Which occupied and virtual blocks of T1 and T2 matter: 8 electrons in 7 orbitals of the molecule CC=C(N)O

The molecule C₃H₇NO (SMILES CC=C(N)O, with its heavy atoms numbered from the left). Bond lengths in Å: C2–C3 1.33; C3–N 1.39; N–H10 1.01. We keep 8 electrons in 7 localized RHF/6-31G orbitals, and freeze the other 32. Filled in the mean field: 1 = σ(C3–N), 2 = σ(N–H10), 3 = sp(N), 4 = π(C2–C3). Empty: 5 = π*(C2–C3), 6 = σ*(N–H10), 7 = σ*(C3–N).

H = Σ h_pq E_pq + ½ Σ (pq|rs)(E_pq E_rs − δ_qr E_ps), where E_pq = a_p†a_q + b_p†b_q, and a and b annihilate up and down electrons. Our bounds are for this finite model, defined by these rounded integrals, with h_pq = h_qp, (pq|rs) = (qp|rs) = (rs|pq) and all others zero. Repulsion integrals under 15 were replaced by their mean field. All energies are in millihartree.
h11 = −4355, h22 = −4014, h33 = −3679, h44 = −2529, h55 = −2433, h66 = −2875, h77 = −3184, h12 = −209, h13 = −102, h14 = 3, h16 = −56, h17 = 340, h23 = −100, h24 = −19, h25 = −29, h26 = −550, h27 = 101, h34 = 148, h35 = 235, h36 = −9, h37 = 15, h45 = 393, h56 = 41, h57 = 13
(11|11) = 770, (11|22) = 479, (11|33) = 535, (11|44) = 350, (11|55) = 423, (11|66) = 449, (11|77) = 700, (22|22) = 760, (22|33) = 530, (22|44) = 235, (22|55) = 275, (22|66) = 681, (22|77) = 469, (33|33) = 665, (33|44) = 254, (33|55) = 309, (33|66) = 493, (33|77) = 517, (44|44) = 466, (44|55) = 454, (44|66) = 224, (44|77) = 367, (55|55) = 486, (55|66) = 260, (55|77) = 444, (66|66) = 672, (66|77) = 441, (77|77) = 691
(12|12) = 24, (13|13) = 45, (15|15) = 19, (16|16) = 21, (17|17) = 171, (23|23) = 41, (26|26) = 171, (27|27) = 23, (35|35) = 36, (36|36) = 25, (37|37) = 28, (45|45) = 130, (57|57) = 28, (67|67) = 20
(11|12) = 21, (11|17) = −37, (11|26) = 120, (11|27) = −35, (11|34) = −33, (11|35) = −28, (11|36) = −18, (11|37) = −25, (11|45) = −110, (22|12) = 28, (22|16) = 28, (22|17) = −117, (22|25) = 29, (22|26) = 49, (22|35) = −71, (22|36) = 22, (22|37) = 17, (22|45) = −42, (33|13) = 36, (33|17) = −123, (33|23) = 34, (33|26) = 133, (33|35) = −97, (33|45) = −54, (33|67) = 23, (44|17) = 68, (44|26) = 19, (44|27) = −16, (44|35) = 43, (44|45) = 17, (55|17) = 76, (55|26) = 38, (55|27) = −19, (55|35) = 36, (55|45) = −32, (66|12) = 16, (66|16) = 21, (66|17) = −112, (66|25) = 24, (66|35) = −65, (66|36) = 19, (66|45) = −37, (77|17) = −15, (77|26) = 121, (77|27) = −27, (77|34) = −30, (77|35) = −25, (77|37) = −20, (77|45) = −114
(12|16) = 18, (12|27) = −18, (12|67) = −16, (13|37) = −24, (13|57) = 21, (14|57) = −17, (15|57) = 20, (16|67) = −18, (17|26) = −55, (17|35) = 54, (17|45) = −36, (23|36) = 26, (26|35) = −29, (27|67) = 18, (34|45) = 28, (47|57) = −18

We want the energy E of the lowest singlet to within 0.07, using only some blocks of the three-index conditions. A block takes each factor from one class of the mean field's orbitals: occupied (o), {1,2,3,4}; virtual (v), {5,6,7}. The variational 2-RDM (two-electron reduced density matrix) lower bound, or bootstrap, is a semidefinite program. Its unknowns are the one- and two-body moments (expectation values), and it minimizes ⟨H⟩ under conditions that the true state meets. The moments that it finds, the minimizer, need not be those of any state. They can be taken real, and averaged over spin rotations. We start with the sum rules ⟨N⟩ = 8, ⟨E_pq N⟩ = 8⟨E_pq⟩ and ⟨S²⟩ = 0, and with ⟨O†O⟩ ≥ 0 for every O that removes two electrons (the P condition), adds two (Q) or moves one (G). At each step we try further conditions, shortlist them, and from that list keep the cheapest that meets the target, or else the cheapest that gains at least two thirds as much as the best. A new block can be a matrix of its own, or share one with other blocks, which adds the entries between them. If it joins the last matrix that we kept, we count only the rise in cost.

For orbital 1, say, α1 = a1†a1, β1 = b1†b1, α1′ = 1 − α1, n1 = E11, m1 = 2 − n1, S1 is its spin, and z1 and d1 project on zero and double occupation. A configuration lists the number of electrons in each orbital. The upper bound comes from a trial state, here the lowest singlet eigenvector, at −17246.240. Its main configurations, with their weights rounded down, are 2222000 95.0%, 2220200 2.6%, 2022020 0.71%, 0222002 0.48%, 1212101 0.30%, 1122011 0.13%. Numbers are computed in floating point unless they are called proved. Proved bounds are rounded outwards. Unproved energies and gains can be off by 1 in their last digit, as we round them so that they add up. Working uses the printed numbers, an expectation value given without working uses the unrounded moments, and a 0 may be a small number rounded.

Step 1. P, Q and G give −17249.379, which leaves a gap of 3.139. We show a few of the moments, rounded, in units of 10⁻⁴. We mostly pick ones that differ a lot from the trial state's, or that a test below depends on.
moment | meaning | trial state | minimizer
m1n7 | holes in σ(C3–N) times electrons in σ*(C3–N) | 262 | 304
m4n6 | holes in π(C2–C3) times electrons in σ*(N–H10) | 13 | 167
n5n6 | electrons in π*(C2–C3) times electrons in σ*(N–H10) | 22 | 192
n6n7 | electrons in σ*(N–H10) times electrons in σ*(C3–N) | 18 | 122
E71² | a pair from σ(C3–N) to σ*(C3–N) | −1413 | −1475
E76² | a pair from σ*(N–H10) to σ*(C3–N) | 29 | 77
E72E16 | electrons from σ(N–H10) to σ*(C3–N) and from σ*(N–H10) to σ(C3–N) | 5 | 30
Against the trial state, the minimizer changes the terms of H that move no electrons by +5.03. Among the others, it saves most on moving a pair from σ(C3–N) to σ*(C3–N) (−1.06), then a pair from sp(N) to σ*(N–H10) (−0.66), then a pair from π(C2–C3) to π*(C2–C3) (−0.64).
With K = n5 + n6 + n7 electrons excited, ⟨K(K − 1)⟩/⟨K⟩ would be 1 for double excitations alone. It is 1.04 in the trial state and 1.61 in the minimizer, whose excitations come in larger bunches.

To find the numbered tests, we scan thousands of simple three-index inequalities at the minimizer, and pick a few that it breaks, favouring short ones with a large estimated gain.

Erdahl's T1 condition is ⟨O†O + OO†⟩ ≥ 0 for any sum O of products of three annihilators. The three-body terms cancel.
(1) This tests the amplitude for moving two electrons from σ(N–H10) and σ*(N–H10) to σ(C3–N) and σ*(C3–N) with the T1 operators u = a1b1a7, v = a1a2b6 and w = a3b3a7, writing (u,v) for ⟨u†v + vu†⟩.
(u,u) = ⟨α1β1α7 + α1′β1′α7′⟩ = ⟨½ n7 + z1 − ½ m1n7⟩ = ½(190) + 62 − ½(304) = 5
(v,v) = ⟨α1α2β6 + α1′α2′β6′⟩ = ⟨½ n6 + ¼ m1m2 − ¼ m1n6 − ¼ m2n6 + ⅓ S1·S2 − ⅓ S1·S6 − ⅓ S2·S6⟩ = ½(210) + ¼(41) − ¼(91) − ¼(354) + ⅓(−3) − ⅓(2) − ⅓(−16) ≈ 7.7
(w,w) = ⟨α3β3α7 + α3′β3′α7′⟩ = ⟨½ n7 + z3 − ½ m3n7⟩ = ½(190) + 25 − ½(67) = 86.5
(u,v) = ⟨−a7†b1†b6a2⟩ = ⟨−⅙ E12E76 − ⅓ E72E16⟩ = −⅙(31) − ⅓(30) ≈ −15.2
(u,w) = ⟨a3†b3†b1a1⟩ = ⟨½ E31²⟩ = ½(55) = 27.5
(v,w) = 0
For O = 3u + 2v − w, (O,O) = 9(5) + 4(7.7) + 86.5 + 12(−15.2) − 6(27.5) − 4(0) ≈ −185, which is impossible. The trial state gives 54.

T2 is like T1, but for products of a creator followed by two annihilators.
(2) This tests the amplitude for moving a pair from σ*(N–H10) to σ*(C3–N) with the T2 operators u = a6†a1a7 and v = b7†a1b6.
(u,u) = ⟨α1α6′α7 + α1′α6α7′⟩ = ⟨½ n7 + ¼ m1n6 − ¼ m1n7 − ¼ n6n7 − ⅓ S1·S6 + ⅓ S1·S7 − ⅓ S6·S7⟩ = ½(190) + ¼(91) − ¼(304) − ¼(122) − ⅓(2) + ⅓(−41) − ⅓(0) ≈ −3.1, which is already impossible
(v,v) = ⟨α1β6β7′ + α1′β6′β7⟩ = ⟨½ n6 − ¼ m1n6 + ¼ m1n7 − ¼ n6n7 − ⅓ S1·S6 + ⅓ S1·S7 − ⅓ S6·S7⟩ = ½(210) − ¼(91) + ¼(304) − ¼(122) − ⅓(2) + ⅓(−41) − ⅓(0) ≈ 113
(u,v) = ⟨a7†b7†b6a6⟩ = ⟨½ E76²⟩ = ½(77) = 38.5
For O = 3u − v, (O,O) = 9(−3.1) + 113 − 6(38.5) ≈ −146, which is impossible. The trial state gives 87.

A condition's cost is its number of Lagrange multipliers: one for an equation or inequality, and r(r + 1)/2 for each spin block with r rows, which makes 3724 for P, Q and G. Its least eigenvalue is that of its matrix at the current minimizer, in the moments' units, with a row for each distinct product of operators. Its gain is the rise in the bound when we add it and solve again.
condition | cost | least eigenvalue | gain
T1 on ooo | 220 | 9573 | 0.000
T1 on oov | 1347 | −20 | 0.691
T1 on ovv | 744 | −13 | 0.355
T1 on vvv | 37 | 9563 | 0.000
T2 on o†oo | 2380 | −6.7 | 0.012
T2 on o†ov | 5832 | −16 | 0.643
T2 on o†vv | 744 | 9536 | 0.000
T2 on v†oo | 1347 | 9537 | 0.000
T2 on v†ov | 3294 | −18 | 0.371
T2 on v†vv | 423 | 8.0 | 0.000
We keep T1 on oov, and the gap falls to 2.448.

Step 2.
moment | meaning | trial state | minimizer
m3n5 | holes in sp(N) times electrons in π*(C2–C3) | 105 | 161
m4n5 | holes in π(C2–C3) times electrons in π*(C2–C3) | 1102 | 1145
m4n6 | holes in π(C2–C3) times electrons in σ*(N–H10) | 13 | 139
n5n6 | electrons in π*(C2–C3) times electrons in σ*(N–H10) | 22 | 167
E71² | a pair from σ(C3–N) to σ*(C3–N) | −1413 | −1459
⟨K(K − 1)⟩/⟨K⟩ is 1.52, against 1.04 in the trial state.

(3) This tests the amplitude for moving a pair from π(C2–C3) to π*(C2–C3) with the T1 operators u = a3a5b5, v = a4a5b5 and w = a3a4b4.
(u,u) = ⟨α3α5β5 + α3′α5′β5′⟩ = ⟨½ m3 + d5 − ½ m3n5⟩ = 268
(v,v) = ⟨α4α5β5 + α4′α5′β5′⟩ = ⟨½ m4 + d5 − ½ m4n5⟩ = 13
(w,w) = ⟨α3α4β4 + α3′α4′β4′⟩ = ⟨1 − ½ m3 − m4 + z4 + ½ m3m4⟩ = 9680
(u,v) = ⟨−a4†a3 + a4†a3α5 + a4†a3β5⟩ = ⟨−½ E43 + ½ E43n5⟩ = −47
(u,w) = ⟨a5†b5†b4a4⟩ = ⟨½ E54²⟩ = −1620
(v,w) = ⟨−a5†b5†b4a3⟩ = ⟨−½ E53E54⟩ = 231
For O = 13u + 7v + 2w, (O,O) = 169(268) + 49(13) + 4(9680) + 182(−47) + 52(−1620) + 28(231) = −1677, which is impossible. The trial state gives 1282.

(4) This tests the amplitude for moving an electron from σ(N–H10) to π*(C2–C3) with the T2 operators u = b2†a2a6 and v = b5†a2a6.
(u,u) = ⟨α2β2′α6 + α2′β2α6′⟩ = ⟨½ m2 − z2 + ⅔ S2·S6⟩ = ½(189) − 82 + ⅔(−17) ≈ 1.2
(v,v) = ⟨α2β5′α6 + α2′β5α6′⟩ = ⟨½ n6 + ¼ m2n5 − ¼ m2n6 − ¼ n5n6 + ⅓ S2·S5 + ⅓ S2·S6 + ⅓ S5·S6⟩ = ½(210) + ¼(121) − ¼(349) − ¼(167) + ⅓(−2) + ⅓(−17) + ⅓(−1) ≈ −0.4, which is already impossible
(u,v) = ⟨b5†b2α2′ − b5†b2α6⟩ = ⟨½ E52m2 − ⅓ E52n6 − ⅙ E62E56⟩ = ½(6) − ⅓(−16) − ⅙(6) ≈ 7.3
For O = u − v, (O,O) = 1.2 + (−0.4) − 2(7.3) = −13.8, which is impossible. The trial state gives 4.8.

From here on we list a block on its own only if its least eigenvalue is negative, and among the six lowest for single blocks. We try only a few shared matrices: up to five that add a block to the last matrix that we kept and, from step 3, up to two that pair new blocks of the other type, T1 or T2. Where there are more to choose from, we compare their least eigenvalues, and favour low ones. We solve with 12 conditions, and list 7.
condition | cost | least eigenvalue | gain
T1 on ovv | 744 | −5.4 | 0.099
T2 on o†oo | 2380 | −2.0 | 0.001
T2 on o†ov | 5832 | −9.0 | 0.283
T2 on v†ov | 3294 | −5.6 | 0.095
T1 on oov and ooo in one matrix | 1252 | −4.3 | 0.090
T1 on oov and ovv in one matrix | 2688 | −15 | 0.727
T1 on oov and vvv in one matrix | 439 | −2.0 | 0.060
We keep T1 on oov and ovv in one matrix, and the gap falls to 1.721.

Step 3.
moment | meaning | trial state | minimizer
m3m4 | holes in sp(N) times holes in π(C2–C3) | 12 | 53
m3n5 | holes in sp(N) times electrons in π*(C2–C3) | 105 | 145
m4n6 | holes in π(C2–C3) times electrons in σ*(N–H10) | 13 | 132
n5n6 | electrons in π*(C2–C3) times electrons in σ*(N–H10) | 22 | 147
E71² | a pair from σ(C3–N) to σ*(C3–N) | −1413 | −1459
⟨K(K − 1)⟩/⟨K⟩ is 1.40, against 1.04 in the trial state.

(5) This tests the amplitude for moving a pair from π(C2–C3) to π*(C2–C3) with the T2 operators u = b4†a3a5 and v = b5†a3a4.
(u,u) = ⟨α3β4′α5 + α3′β4α5′⟩ = ⟨½ m3 − ¼ m3m4 − ¼ m3n5 + ¼ m4n5 + ⅓ S3·S4 + ⅓ S3·S5 + ⅓ S4·S5⟩ = ½(97) − ¼(53) − ¼(145) + ¼(1129) + ⅓(−8) + ⅓(−35) + ⅓(−9) ≈ 264
(v,v) = ⟨α3α4β5′ + α3′α4′β5⟩ = ⟨1 − ½ m3 − ½ m4 − ½ n5 + ¼ m3m4 + ¼ m3n5 + ¼ m4n5 + ⅓ S3·S4 + ⅓ S3·S5 + ⅓ S4·S5⟩ = 10000 − ½(97) − ½(573) − ½(647) + ¼(53) + ¼(145) + ¼(1129) + ⅓(−8) + ⅓(−35) + ⅓(−9) ≈ 9656
(u,v) = ⟨−a5†b5†b4a4⟩ = ⟨−½ E54²⟩ = −½(−3233) = 1616.5
For O = 6u − v, (O,O) = 36(264) + 9656 − 12(1616.5) = −238, which is impossible. The trial state gives 188.

We solve with 12 conditions, and list 7.
condition | cost | least eigenvalue | gain
T2 on o†oo | 2380 | −0.18 | 0.000
T2 on o†ov | 5832 | −3.6 | 0.093
T2 on v†ov | 3294 | −1.9 | 0.009
T1 on oov, ovv and ooo in one matrix | 2020 | −12 | 0.604
T1 on oov, ovv and vvv in one matrix | 739 | −2.0 | 0.089
T2 on o†ov and v†oo in one matrix | 12651 | −20 | 0.349
T2 on o†oo and o†vv in one matrix | 5716 | −7.3 | 0.025
We keep T1 on oov, ovv and ooo in one matrix, and the gap falls to 1.117.

Step 4.
moment | meaning | trial state | minimizer
m2m4 | holes in σ(N–H10) times holes in π(C2–C3) | 11 | 110
m4n6 | holes in π(C2–C3) times electrons in σ*(N–H10) | 13 | 117
n5n6 | electrons in π*(C2–C3) times electrons in σ*(N–H10) | 22 | 125
E62² | a pair from σ(N–H10) to σ*(N–H10) | −1722 | −1743
E71² | a pair from σ(C3–N) to σ*(C3–N) | −1413 | −1446
Against the trial state, the minimizer changes the terms of H that move no electrons by +2.64. Among the others, it saves most on moving a pair from σ(C3–N) to σ*(C3–N) (−0.55), then a pair from σ(N–H10) to σ*(N–H10) (−0.35), then a pair from π(C2–C3) to π*(C2–C3) (−0.26).
⟨K(K − 1)⟩/⟨K⟩ is 1.30, against 1.04 in the trial state.

We solve with 10 conditions, and list 5.
condition | cost | least eigenvalue | gain
T2 on o†ov | 5832 | −1.8 | 0.030
T2 on v†ov | 3294 | −0.90 | 0.007
T1 on oov, ovv, ooo and vvv in one matrix | 903 | −2.6 | 0.124
T2 on o†ov and v†oo in one matrix | 12651 | −10 | 0.128
T2 on o†oo and o†ov in one matrix | 15508 | −2.9 | 0.103
We keep T1 on oov, ovv, ooo and vvv in one matrix, and the gap falls to 0.993.

Step 5.
moment | meaning | trial state | minimizer
m2m4 | holes in σ(N–H10) times holes in π(C2–C3) | 11 | 106
m4n6 | holes in π(C2–C3) times electrons in σ*(N–H10) | 13 | 111
n5n6 | electrons in π*(C2–C3) times electrons in σ*(N–H10) | 22 | 118
E62² | a pair from σ(N–H10) to σ*(N–H10) | −1722 | −1741
E71² | a pair from σ(C3–N) to σ*(C3–N) | −1413 | −1444
⟨K(K − 1)⟩/⟨K⟩ is 1.30, against 1.04 in the trial state.

We solve with 8 conditions, and list 5.
condition | cost | least eigenvalue | gain
T2 on o†oo | 2380 | −0.11 | 0.000
T2 on o†ov | 5832 | −1.9 | 0.026
T2 on v†ov | 3294 | −0.80 | 0.004
T2 on o†ov and v†oo in one matrix | 12651 | −9.3 | 0.106
T2 on o†oo and v†ov in one matrix | 11146 | −2.6 | 0.100
We keep T2 on o†oo and v†ov in one matrix, and the gap falls to 0.893.

Step 6.
moment | meaning | trial state | minimizer
m2m4 | holes in σ(N–H10) times holes in π(C2–C3) | 11 | 67
m4n6 | holes in π(C2–C3) times electrons in σ*(N–H10) | 13 | 72
n5n6 | electrons in π*(C2–C3) times electrons in σ*(N–H10) | 22 | 80
E71² | a pair from σ(C3–N) to σ*(C3–N) | −1413 | −1439
E71E62 | electrons from σ(C3–N) to σ*(C3–N) and from σ(N–H10) to σ*(N–H10) | 756 | 781
⟨K(K − 1)⟩/⟨K⟩ is 1.20, against 1.04 in the trial state.

We solve with 8 conditions, and list 4.
condition | cost | least eigenvalue | gain
T2 on o†oo, v†ov and o†ov in one matrix | 21768 | −2.1 | 0.145
T2 on o†oo, v†ov and o†vv in one matrix | 6360 | −4.5 | 0.114
T2 on o†oo, v†ov and v†oo in one matrix | 8955 | −0.48 | 0.020
T2 on o†oo, v†ov and v†vv in one matrix | 4635 | −0.43 | 0.033
We keep T2 on o†oo, v†ov and o†vv in one matrix, and the gap falls to 0.779.

Step 7.
moment | meaning | trial state | minimizer
m2m4 | holes in σ(N–H10) times holes in π(C2–C3) | 11 | 27
m4n6 | holes in π(C2–C3) times electrons in σ*(N–H10) | 13 | 32
n5n6 | electrons in π*(C2–C3) times electrons in σ*(N–H10) | 22 | 41
E71² | a pair from σ(C3–N) to σ*(C3–N) | −1413 | −1433
E71E62 | electrons from σ(C3–N) to σ*(C3–N) and from σ(N–H10) to σ*(N–H10) | 756 | 779
Against the trial state, the minimizer changes the terms of H that move no electrons by +2.09. Among the others, it saves most on moving a pair from σ(C3–N) to σ*(C3–N) (−0.34), then two electrons from σ(C3–N) and σ(N–H10) to σ*(N–H10) and σ*(C3–N) (−0.26), then a pair from π(C2–C3) to π*(C2–C3) (−0.24).

We solve with 6 conditions, and list 3.
condition | cost | least eigenvalue | gain
T2 on o†oo, v†ov, o†vv and o†ov in one matrix | 25800 | −3.5 | 0.316
T2 on o†oo, v†ov, o†vv and v†oo in one matrix | 10899 | −1.2 | 0.051
T2 on o†oo, v†ov, o†vv and v†vv in one matrix | 5715 | −0.44 | 0.060
We keep T2 on o†oo, v†ov, o†vv and o†ov in one matrix, and the gap falls to 0.463.

We stop here, at our limit of seven steps.

T2′ extends T2 by letting each of its two squares add its own single annihilators, on any of the same orbitals, to O.
These seven additions cost 50264, and fall short of the target. Leaving out each matrix in turn would lose 0.085 and 0.530. For comparison, P, Q and G would leave 0.993 with all of T1 at a cost of 6958, or 0.104 with all of T2′ at a cost of 74781.

For the conditions that we kept, the Lagrange multipliers write H as a constant plus terms with nonnegative expectation values (a sum-of-squares certificate, too long to print). Rounding them and the trial state, checking in exact arithmetic and rounding the result outwards proves −17246.703 ≤ E ≤ −17246.240.
Evaluating the certificate in the trial state shows where the remaining gap is, rounded so as to add up: 0.012 in P, 0.019 in Q, 0.202 in G, 0.081 in T1 on oov, ovv, ooo and vvv in one matrix and 0.149 in T2 on o†oo, v†ov, o†vv and o†ov in one matrix.